Inner projections for two electrons in a three-dimensional trap, with screened Coulomb repulsion

Two electrons in ℝ³ have H = ½(p₁² + p₂² + r₁² + r₂²) + V in oscillator units, with V = 8/(4r + r³) at distance r. E is the lowest level with relative angular momentum 0 (a singlet) and an unexcited centre of mass.

Bounds are rounded outwards (lower ones down, upper ones up). Gaps come from the printed numbers.

Write the state as f(r) times the free exp(−r²/4). On f, H = 3 + K + V, and means ⟨…⟩ have the weight r² exp(−r²/2). Here Krᵏ = k rᵏ − k(k + 1) rᵏ⁻², so Kr = −2/r + r and Kr² = −6 + 2r². Its levels are 0, 2, 4, … ⟨Krᵏ⟩ = 0 and ⟨r⟩ = μ = 2√(2/π) ≈ 1.595769 give ⟨r⁻¹⟩ = (1/2)μ, ⟨r²⟩ = 3, ⟨r³⟩ = 4μ, ⟨r⁴⟩ = 15, ⟨r⁵⟩ = 24μ, ⟨r⁶⟩ = 105 and ⟨r⁷⟩ = 192μ.

Schwarz's inequality gives V ≥ |g⟩⟨g|/⟨g²/V⟩ for any g. Choosing g = (K − ε)f makes this weaker repulsion solvable: it lifts as many of K's levels above ε as the quadratic form G = ⟨fg⟩ + ⟨g²/V⟩ has negative directions. Try f = 1 + r, with Kf = −2/r + r and 1/V = (4r + r³)/8:
⟨f²⟩ = ⟨1 + 2r + r²⟩ = 1 + 2μ + 3 = 4 + 2μ
⟨f Kf⟩ = ⟨−2/r − 2 + r + r²⟩ = −μ − 2 + μ + 3 = 1
⟨(4r + r³)f²⟩ = ⟨4r + 8r² + 5r³ + 2r⁴ + r⁵⟩ = 4μ + 24 + 20μ + 30 + 24μ = 54 + 48μ
⟨(4r + r³)f Kf⟩ = ⟨−8 − 8r + 2r² + 2r³ + r⁴ + r⁵⟩ = 13 + 24μ
⟨(4r + r³)(Kf)²⟩ = ⟨16/r − 12r + r⁵⟩ = 8μ − 12μ + 24μ = 20μ.
So G ≈ 4.98942 − 20.0162ε + 16.3246ε², negative from 0.348 to 0.878. Hence E − 3 ≥ 0.878.

At ε = 0.887, one level must be lifted:
f = 1 + 1.4r + 0.042r²
g = −2.8/r − 1.139 + 0.1582r + 0.046746r²
⟨fg⟩ ≈ ⟨−2.8/r − 5.059 − 1.554r + 0.22039r² + 0.072089r³ + 0.0019633r⁴⟩ ≈ −8.6221
⟨g²/V⟩ ≈ ⟨3.92/r + 3.1892 + 1.1857r + 0.48622r² + 0.010695r³ − 0.070374r⁴ − 0.0090899r⁵ + 0.0018488r⁶ + 0.00027315r⁷⟩ ≈ 8.6100.
G ≈ −0.0121 < 0, so E − 3 ≥ 0.887. Bazley's projection on 1, 2, 4, 8 and 16 of K's eigenfunctions gives 0.626, 0.803, 0.864, 0.8805 and 0.8855.

Building f from the first n of 1, r, r², …, with Rayleigh–Ritz in the same, encloses E − 3. Gaps are relative to V's shift of this level, about 0.889.
n | lower | upper | gap | time
2 | 0.8864 | 0.8901 | 0.42% | 30 ms
3 | 0.8879 | 0.8895 | 0.18% | 10 ms
4 | 0.88910 | 0.88928 | 0.020% | 10 ms
6 | 0.8892663 | 0.8892684 | 0.00024% | 20 ms
8 | 0.88926805 | 0.88926825 | 2.2×10⁻⁵% | 30 ms
12 | 0.88926824453 | 0.88926824513 | 6.7×10⁻⁸% | 70 ms
So 3.88926824453 ≤ E ≤ 3.88926824513.